Local energies of the J₁–J₂ XX chain

Each site n ∈ ℤ has a spin ½, with Pauli matrices Xₙ, Yₙ, Zₙ, and

H = Σₙ [XₙXₙ₊₁ + YₙYₙ₊₁ + 0.25 (XₙXₙ₊₂ + YₙYₙ₊₂)].

Bound the ground-state energy per site, e, by Barta's inequality with Jastrow functions.

Bounds are rounded outwards (lower ones down, upper ones up), but a fraction's decimal after ≈ is rounded to the nearest. Gaps come from the printed bounds.

No pattern of turns by π about z, repeating every one or two sites, makes all off-diagonal elements negative. So replace each by minus its size, which gives an energy e′ ≤ e. The gaps below include e − e′. The ground state is then nonnegative, so for any ψ > 0, e′ is an average of the local energy Hψ/ψ per site over configurations, and at least its minimum.

For ψ = 1 the local energy is 0 on the repeated pattern ↑, −2 on ↑↓, −5/3 on ↑↑↓, −1.25 on ↑↑↑↓ and −1.5 on ↑↑↓↓, and a search of all patterns finds nothing lower than −2.

For ψ = Πₙ u^((1/2) ZₙZₙ₊₁), lowering Zₙ and raising Zₙ₊₁ multiplies ψ by u^(−Zₙ₋₁ + Zₙ₊₂); lowering Zₙ and raising Zₙ₊₂, by u^(−Zₙ₋₁ + Zₙ₊₃) (with the values before the move).

pattern | local energy | at u = 11/12
↑ | 0 | 0.0000
↑↓ | −2u² | −1.6806
↑↑↓ | −4/3 − (1/3)u² | −1.6134
↑↑↑↓ | −1.25 | −1.2500
↑↑↓↓ | −0.5 − u⁻² | −1.6901

Each piece of the local energy depends on at most five consecutive spins, so a configuration is a path through overlapping words, and the lowest is a cycle. The table shows a few, including the lowest from a search of them all, the pattern ↑↑↓↓, so e ≥ −409/242 ≈ −1.6901.

A matrix-product state of bond dimension 32 gives e ≤ −1.094. Each row below optimizes one factor for every product of z components of its type and of even degree. The factors printed above were simplified, so a row of the same type can do better. A gap is the distance to −1.094 as a fraction of |e| ≈ 1.094.

products | factors | e ≥ | gap | some lowest patterns | time
pairs, distance ≤ 1 | 1 | −1.687 | 54% | ↑↓, ↑↑↓↓ | 0.01 s
pairs, distance ≤ 2 | 2 | −1.646 | 50% | ↑↓, ↑↑↓↓, ↑↑↑↓↓↓ | 0.01 s
pairs, distance ≤ 3 | 3 | −1.575 | 44% | ↑↓, ↑↑↓↓, ↑↑↑↓↓↓ | 0.01 s
pairs, distance ≤ 4 | 4 | −1.564 | 43% | ↑↓, ↑↑↑↓↓↓, ↑↑↓↑↓↓ | 0.01 s
pairs, distance ≤ 5 | 5 | −1.544 | 41% | ↑↓, ↑↑↓↑↓↓, ↑↑↓↓↑↓ | 0.04 s
pairs, distance ≤ 6 | 6 | −1.539 | 41% | ↑↓, ↑↑↑↑↓↓↓↓, ↑↑↑↓↓↑↓↓ | 0.1 s
degree ≤ 4, distance ≤ 5 | 15 | −1.539 | 41% | ↑↓, ↑↑↓↓, ↑↑↓↑↓↓ | 0.2 s
degree ≤ 4, distance ≤ 6 | 26 | −1.533 | 40% | ↑↓, ↑↑↓↓, ↑↑↓↑↓↓ | 0.7 s

So local energies and that state give −1.533 ≤ e ≤ −1.094. The lower bound comes from the optimized factors of the row “degree ≤ 4, distance ≤ 6”, by a separate certificate that is not printed. For comparison, locally translation-invariant density matrices on seven spins give e ≥ −1.118 (0.4 s), a gap of 0.024, which is 18 times narrower than the 0.439 of local energies. Altogether, with those density matrices, −1.118 ≤ e ≤ −1.094.